A particle in a wavy disc with the harmonics 1 and 4

A hard wall follows (0.8ρ cos t, ρ sin t), with ρ = 1 + 0.3 cos t + 0.05 cos 4t. Bound the lowest eigenvalue λ of the continuum −∇² inside.

Bounds, including those on the sums u and v, are rounded outwards (lower ones down, upper ones up). Percentages come from the printed bounds.

The area is 0.837π, so Faber–Krahn gives λ ≥ 6.909. In polar coordinates, these two sums solve −∇²ψ = k²ψ exactly, for k = 2.64 and 2.72:

u = J₀(2.64r) + 0.77 J₁(2.64r) cos θ − 0.22 J₂(2.64r) cos 2θ − 0.24 J₃(2.64r) cos 3θ + 1.1 J₄(2.64r) cos 4θ − 1.2 J₅(2.64r) cos 5θ
v = J₀(2.72r) + 0.85 J₁(2.72r) cos θ − 0.17 J₂(2.72r) cos 2θ − 0.26 J₃(2.72r) cos 3θ + 0.96 J₄(2.72r) cos 4θ − 0.88 J₅(2.72r) cos 5θ

Along the part of the wall that symmetry doesn't repeat, with each term rounded to four decimals and left out if that gives zero:

t | r, θ | u on the wall | v on the wall
0° | 1.080, 0.0° | −0.2056 + 0.3022 − 0.1058 − 0.0677 + 0.1242 − 0.0416 = 0.0057 | −0.2382 + 0.3077 − 0.0824 − 0.0775 + 0.1189 − 0.0346 = −0.0061
15° | 1.071, 18.5° | −0.1966 + 0.2921 − 0.0842 − 0.0377 + 0.0333 + 0.0018 = 0.0087 | −0.2297 + 0.2985 − 0.0657 − 0.0432 + 0.0318 + 0.0015 = −0.0068
30° | 1.055, 35.8° | −0.1790 + 0.2588 − 0.0330 + 0.0194 − 0.0925 + 0.0376 = 0.0113 | −0.2128 + 0.2661 − 0.0258 + 0.0223 − 0.0886 + 0.0314 = −0.0074
45° | 1.052, 51.3° | −0.1760 + 0.2005 + 0.0230 + 0.0580 − 0.1034 + 0.0086 = 0.0107 | −0.2099 + 0.2063 + 0.0180 + 0.0664 − 0.0992 + 0.0071 = −0.0113
60° | 1.073, 65.2° | −0.1985 + 0.1287 + 0.0684 + 0.0644 − 0.0194 − 0.0336 = 0.0100 | −0.2314 + 0.1314 + 0.0533 + 0.0738 − 0.0186 − 0.0280 = −0.0195
75° | 1.089, 77.9° | −0.2151 + 0.0620 + 0.0967 + 0.0407 + 0.0847 − 0.0376 = 0.0314 | −0.2472 + 0.0629 + 0.0753 + 0.0465 + 0.0810 − 0.0313 = −0.0128
90° | 1.050, 90.0° | −0.1734 + 0.1046 + 0.1137 = 0.0449 | −0.2075 + 0.0818 + 0.1090 = −0.0167
105° | 0.936, 102.1° | −0.0337 − 0.0814 + 0.0887 − 0.0300 + 0.0518 + 0.0193 = 0.0147 | −0.0708 − 0.0865 + 0.0701 − 0.0346 + 0.0499 + 0.0162 = −0.0557
120° | 0.787, 114.8° | 0.1793 − 0.1842 + 0.0528 − 0.0327 − 0.0068 + 0.0084 = 0.0168 | 0.1436 − 0.2009 + 0.0422 − 0.0381 − 0.0066 + 0.0070 = −0.0528
135° | 0.668, 128.7° | 0.3609 − 0.2793 + 0.0144 − 0.0202 − 0.0214 − 0.0011 = 0.0533 | 0.3299 − 0.3089 + 0.0116 − 0.0237 − 0.0208 − 0.0009 = −0.0128
150° | 0.611, 144.2° | 0.4479 − 0.3566 − 0.0180 − 0.0053 − 0.0136 − 0.0031 = 0.0513 | 0.4198 − 0.3965 − 0.0146 − 0.0063 − 0.0133 − 0.0026 = −0.0135
165° | 0.599, 161.5° | 0.4658 − 0.4147 − 0.0443 + 0.0095 + 0.0043 − 0.0001 = 0.0205 | 0.4384 − 0.4616 − 0.0359 + 0.0112 + 0.0042 − 0.0001 = −0.0438
180° | 0.600, 180.0° | 0.4645 − 0.4376 − 0.0557 + 0.0169 + 0.0159 + 0.0028 = 0.0068 | 0.4371 − 0.4869 − 0.0450 + 0.0199 + 0.0155 + 0.0024 = −0.0570

A fine grid with a bound on the second derivative proves u ≥ 0.0056 and v ≤ −0.0060 on the whole wall. As v(0) = 1, a nodal domain of v lies inside, so λ ≤ 2.72² = 7.3984. If u were negative somewhere inside, that nodal domain would have the level 2.64², and so by Faber–Krahn an area of at least 0.8297π. For r ≤ 0.1, |Jₘ(x)| ≤ (x/2)ᵐ/m! gives u ≥ J₀(0.264) − 0.104 > 0. The remaining area 0.827π is too small. So u is positive, and by Barta λ ≥ 2.64² = 6.9696. Linear programs for the coefficients, which must leave a margin for the gaps in the grid, give:

highest order | lower | upper | gap/upper | time
0 | 4.8 | 16.2 | 70% | 0.1 s
1 | 5.24 | 7.93 | 34% | 0.3 s
2 | 6.56 | 7.72 | 15% | 0.4 s
4 | 6.91 | 7.43 | 7.0% | 0.6 s
7 | 7.13 | 7.24 | 1.5% | 0.9 s
11 | 7.160 | 7.206 | 0.64% | 1.2 s
17 | 7.176 | 7.190 | 0.19% | 2.0 s

The best lower bound, 7.176, beats Faber–Krahn by 3.9%.